Dicke model of 10 + 2 + 5 qubits

Qubits with Pauli matrices X, Y, Z form groups of N = 10, 2 and 5, and Σₛ sums over group s. They couple to an untruncated mode through q = a + a† and yₛ = ΣₛXᵢ/√Nₛ. In units of a's quantum,
H = a†a + 0.125Σ₁Zᵢ + 0.5Σ₂Zᵢ + 0.75Σ₃Zᵢ + 0.5qy₁ + 0.6qy₂ + 0.25qy₃.
Enclose the ground energy E over all spin sectors, and ⟨q²⟩.

Bounds are rounded outwards (lower ones down, upper ones up), and product states' energies are rounded up. Gaps come from the printed numbers.

With |A|² = A†A, a†a = |a − a†|²/4 + q²/4 − 1/2, so the commuting coordinates x = (q, y₁, y₂, y₃) have the potential xᵀKx/4, with K = [1, 1, 1.2, 0.5; 1, 0, 0, 0; 1.2, 0, 0, 0; 0.5, 0, 0, 0]. The qubits' splittings are Δ = 0.25, 1, 1.5. If each group were an oscillator (Holstein–Primakoff), the squared frequencies would be the eigenvalues of diag(1, 0.25, 1, 1.5)(K + diag(0, 0.25, 1, 1.5)), so z⁴ − 4.3125z³ + 3.700625z² + 1.9471875z − 0.6478125 = 0 and z ≈ −0.517, 0.248, 1.86, 2.72. A negative root means that ⟨X⟩ = 0 is unstable at large N, so there is no estimate. A product state with ⟨X⟩ = 0.99, 0.978, 0.634, and each mode in its best Gaussian state, gives E ≤ −10.8452. Ritz's method on 1638 permutation-symmetric states about it gives E ≤ −10.8635, a gain of C ≈ 0.0183.

From below, subtract |A|²/4 for one operator A on each mode and each qubit, as if the ground state were a Gaussian in x.
For a: A = (a − a†) + 0.971q + 1.141y₁ + 1.037y₂ + 0.237y₃. Its commutator leaves (0.971 − 1)/2 = −0.0145.
For a qubit of group 1: A = −icY + 1.325(X − y₁/√10) + (0.04q + 0.161y₁ − 0.189y₂ − 0.009y₃)/√10. Its own X has the weight 1.325 + (0.161 − 1.325)/10 = 1.2086, so c = 0.25/1.2086 ≈ 0.20685 makes the commutator supply 0.125Z. In the sum over the group, Σ(X − y/√N)² = N − y² and its cross terms cancel, so the group costs 10(c² + 1.325²)/4 ≤ 4.4961.
For a qubit of group 2: A = −icY + 2.189(X − y₂/√2) + (0.12q − 0.619y₁ + 1.912y₂ − 0.021y₃)/√2. Its own X has the weight 2.189 + (1.912 − 2.189)/2 = 2.0505, so c = 1/2.0505 ≈ 0.48769, and the cost is 2(c² + 2.189²)/4 ≤ 2.5148.
For a qubit of group 3: A = −icY + 1.397(X − y₃/√5) + (0.198q − 0.205y₁ − 0.151y₂ + 1.375y₃)/√5. Its own X has the weight 1.397 + (1.375 − 1.397)/5 = 1.3926, so c = 1.5/1.3926 ≈ 1.07712, and the cost is 5(c² + 1.397²)/4 ≤ 3.8898.
Let W's rows be the linear forms in x that end each A. What is left of K is
K + diag(0, 1.325², 2.189², 1.397²) − WᵀW = [0.001955, 0.000519, 0.001091, 0.000503; 0.000519, 0.002637, −0.000215, −0.000092; 0.001091, −0.000215, 0.002086, 0.000307; 0.000503, −0.000092, 0.000307, 0.004293].
That is positive semidefinite, with the nonzero pivots 0.0020, 0.0025, 0.0014, 0.0041, so E ≥ −0.0145 − 4.4961 − 2.5148 − 3.8898 = −10.9152.

With more digits, and with parts of W left out:
restriction | lower bound | gap/C | time
no x in the mode's A (adiabatic) | −11.346 | 26 | 20 ms
W diagonal | −12.183 | 72 | 20 ms
no q in the qubits' A | −10.927 | 3.5 | 20 ms
no y in the mode's A | −11.338 | 26 | 20 ms
no restriction | −10.9006 | 2.0 | 20 ms

Re-optimized squares give H + 0.01q² ≥ −10.6027 and H − 0.01q² ≥ −11.2256. Subtracting E ≤ −10.8635 and dividing shows 26.08 ≤ ⟨q²⟩ ≤ 36.21 in the ground state, where a's vacuum has 1.

With one thing changed, and C taken afresh in each row:
change | product state's ⟨X⟩ | its energy | oscillator estimate | E | gap/C
mode–qubit couplings × 0.25 | 0, 0, 0 | −6.000000 | −6.028191 | [−6.027913, −6.027846] | 0.0024
× 0.5 | 0.743, 0.597, 0.13 | −6.126 | unstable | [−6.247, −6.214] | 0.38
× 0.75 | 0.963, 0.924, 0.39 | −7.757 | unstable | [−7.834, −7.785] | 1.8
× 1.5 | 0.998, 0.996, 0.891 | −21.0709 | unstable | [−21.1066, −21.0789] | 3.5
× 2 | 0.999, 0.999, 0.962 | −36.2897 | unstable | [−36.3163, −36.2955] | 3.6
each N × 4 | 0.99, 0.978, 0.634 | −43.381 | unstable | [−43.434, −43.399] | 1.9
each N × 20 | 0.99, 0.978, 0.634 | −216.905 | unstable | [−216.958, −216.923] | 1.9